Conserved strings in an Ising model with transverse fields on some sites on a graph of five sites and seven bonds

Each site has a spin ½ with Pauli matrices X, Y, Z, and a string is a product of these. Find the lowest eigenvalue E₀, and the next, of
  (a) H = −2Z₁Z₂ − 2Z₁Z₃ − 2Z₁Z₄ − 2Z₂Z₃ − 2Z₂Z₄ − 2Z₃Z₄ + Z₄Z₅ − 3X₁
  (b) H = 3Z₁Z₂ + 3Z₁Z₃ + Z₁Z₄ + 3Z₂Z₃ + 3Z₂Z₄ + Z₃Z₄ + 3Z₄Z₅ − X₂ − 4X₅
  (c) H = Z₁Z₂ + Z₁Z₃ + 3Z₁Z₄ + Z₂Z₃ + 3Z₂Z₄ + 3Z₃Z₄ + 3Z₄Z₅ − 4X₃
  (d) H = Z₁Z₂ + Z₁Z₃ − Z₁Z₄ + Z₂Z₃ − Z₂Z₄ − Z₃Z₄ + 3Z₄Z₅ − X₂

Lower bounds are rounded down. Percentages come from the rounded numbers as printed.

(a) A sum Σ aP of mutually anticommuting strings squares to Σ a², so it is at least −√(Σ a²). Splitting the terms into such groups,
  −3X₁ − 2Z₁Z₂ ≥ −√(9 + 4) = −√13
  −2Z₁Z₃ − 2Z₂Z₃ − 2Z₁Z₄ − 2Z₂Z₄ − 2Z₃Z₄ + Z₄Z₅ ≥ −11 (term by term)
and E₀ ≥ −11 − √13 ≥ −14.6056.

The independent strings q₁ = Z₂Z₃, q₂ = Z₂Z₄ and q₃ = Z₄Z₅ commute with each other and with every term, so each can be set to ±1. Since Z₁Z₃ = q₁·Z₁Z₂, Z₁Z₄ = q₂·Z₁Z₂, Z₂Z₃ = q₁, Z₂Z₄ = q₂, Z₃Z₄ = q₁q₂, Z₄Z₅ = q₃,
  H = −2q₁ − 2q₂ − 2q₁q₂ + q₃ + (−2 − 2q₁ − 2q₂)Z₁Z₂ − 3X₁.
Here Z₁Z₂ and X₁ anticommute. In a sector their sum is traceless, and gives a square root with either sign.

Each row is a sector. Its lowest level is the constant, if any, minus the length of each vector of coefficients.
q₁ q₂ q₃ | constant | coefficients of Z₁Z₂, X₁ | lowest level
+ + + | −5 | (−6, −3) | −5 − 3√5 ≈ −11.708
+ + − | −7 | (−6, −3) | −7 − 3√5 ≈ −13.708
+ − + | 3 | (−2, −3) | 3 − √13 ≈ −0.606
+ − − | 1 | (−2, −3) | 1 − √13 ≈ −2.606
− + + | 3 | (−2, −3) | 3 − √13 ≈ −0.606
− + − | 1 | (−2, −3) | 1 − √13 ≈ −2.606
− − + | 3 | (2, −3) | 3 − √13 ≈ −0.606
− − − | 1 | (2, −3) | 1 − √13 ≈ −2.606

Each choice of the q's and of the roots' signs holds two states. So E₀ = −7 − 3√5 ≈ −13.7082, with two states. The next level is −5 − 3√5, and the gap is 2. The first bound was 6.5% too low.

(b) Grouping the terms,
  −X₂ + 3Z₁Z₂ ≥ −√(1 + 9) = −√10
  −4X₅ + 3Z₄Z₅ ≥ −√(16 + 9) = −5
  3Z₁Z₃ + 3Z₂Z₃ + Z₁Z₄ + 3Z₂Z₄ + Z₃Z₄ ≥ −11 (term by term)
and E₀ ≥ −16 − √10 ≥ −19.1623.

The independent strings q₁ = Z₁Z₃ and q₂ = Z₁Z₄ commute with each other and with every term, so each can be set to ±1. Since Z₂Z₃ = q₁·Z₁Z₂, Z₂Z₄ = q₂·Z₁Z₂, Z₁Z₃ = q₁, Z₁Z₄ = q₂, Z₃Z₄ = q₁q₂,
  H = 3q₁ + q₂ + q₁q₂ + (3 + 3q₁ + 3q₂)Z₁Z₂ − X₂ + 3Z₄Z₅ − 4X₅.
Here Z₁Z₂ and X₂ anticommute, and Z₄Z₅ and X₅ anticommute, while the two groups commute. In a sector both groups and their product are traceless, so each gives a square root with either sign.

q₁ q₂ | constant | coefficients of Z₁Z₂, X₂ | coefficients of Z₄Z₅, X₅ | lowest level
+ + | 5 | (9, −1) | (3, −4) | −√82 ≈ −9.055
+ − | 1 | (3, −1) | (3, −4) | −4 − √10 ≈ −7.162
− + | −3 | (3, −1) | (3, −4) | −8 − √10 ≈ −11.162
− − | −3 | (−3, −1) | (3, −4) | −8 − √10 ≈ −11.162

Each choice of the q's and of the roots' signs holds two states. So E₀ = −8 − √10 ≈ −11.1623, with four states. The next level is −√82, and the gap is 8 + √10 − √82 ≈ 2.1069. The first bound was 72% too low.

(c) Grouping the terms,
  −4X₃ + 3Z₃Z₄ ≥ −√(16 + 9) = −5
  Z₁Z₂ + Z₁Z₃ + Z₂Z₃ + 3Z₁Z₄ + 3Z₂Z₄ + 3Z₄Z₅ ≥ −12 (term by term)
and E₀ ≥ −17.

The independent strings q₁ = Z₁Z₂, q₂ = Z₁Z₄ and q₃ = Z₄Z₅ commute with each other and with every term, so each can be set to ±1. Since Z₂Z₃ = q₁·Z₁Z₃, Z₃Z₄ = q₂·Z₁Z₃, Z₁Z₂ = q₁, Z₁Z₄ = q₂, Z₂Z₄ = q₁q₂, Z₄Z₅ = q₃,
  H = q₁ + 3q₂ + 3q₁q₂ + 3q₃ + (1 + q₁ + 3q₂)Z₁Z₃ − 4X₃.
Here Z₁Z₃ and X₃ anticommute. In a sector their sum is traceless, and gives a square root with either sign.

q₁ q₂ q₃ | constant | coefficients of Z₁Z₃, X₃ | lowest level
+ + + | 10 | (5, −4) | 10 − √41 ≈ 3.597
+ + − | 4 | (5, −4) | 4 − √41 ≈ −2.403
+ − + | −2 | (−1, −4) | −2 − √17 ≈ −6.123
+ − − | −8 | (−1, −4) | −8 − √17 ≈ −12.123
− + + | 2 | (3, −4) | −3
− + − | −4 | (3, −4) | −9
− − + | 2 | (−3, −4) | −3
− − − | −4 | (−3, −4) | −9

Each choice of the q's and of the roots' signs holds two states. So E₀ = −8 − √17 ≈ −12.1231, with two states. The next level is −9, and the gap is −1 + √17 ≈ 3.1231. The first bound was 40% too low.

(d) Grouping the terms,
  −X₂ + Z₁Z₂ ≥ −√(1 + 1) = −√2
  Z₁Z₃ + Z₂Z₃ − Z₁Z₄ − Z₂Z₄ − Z₃Z₄ + 3Z₄Z₅ ≥ −8 (term by term)
and E₀ ≥ −8 − √2 ≥ −9.4143.

The independent strings q₁ = Z₁Z₃, q₂ = Z₁Z₄ and q₃ = Z₄Z₅ commute with each other and with every term, so each can be set to ±1. Since Z₂Z₃ = q₁·Z₁Z₂, Z₂Z₄ = q₂·Z₁Z₂, Z₁Z₃ = q₁, Z₁Z₄ = q₂, Z₃Z₄ = q₁q₂, Z₄Z₅ = q₃,
  H = q₁ − q₂ − q₁q₂ + 3q₃ + (1 + q₁ − q₂)Z₁Z₂ − X₂.
Here Z₁Z₂ and X₂ anticommute. In a sector their sum is traceless, and gives a square root with either sign.

q₁ q₂ q₃ | constant | coefficients of Z₁Z₂, X₂ | lowest level
+ + + | 2 | (1, −1) | 2 − √2 ≈ 0.586
+ + − | −4 | (1, −1) | −4 − √2 ≈ −5.414
+ − + | 6 | (3, −1) | 6 − √10 ≈ 2.838
+ − − | 0 | (3, −1) | −√10 ≈ −3.162
− + + | 2 | (−1, −1) | 2 − √2 ≈ 0.586
− + − | −4 | (−1, −1) | −4 − √2 ≈ −5.414
− − + | 2 | (1, −1) | 2 − √2 ≈ 0.586
− − − | −4 | (1, −1) | −4 − √2 ≈ −5.414

Each choice of the q's and of the roots' signs holds two states. So E₀ = −4 − √2 ≈ −5.4142, with six states. The next level is −√10, and the gap is 4 + √2 − √10 ≈ 2.2519. The first bound was 74% too low.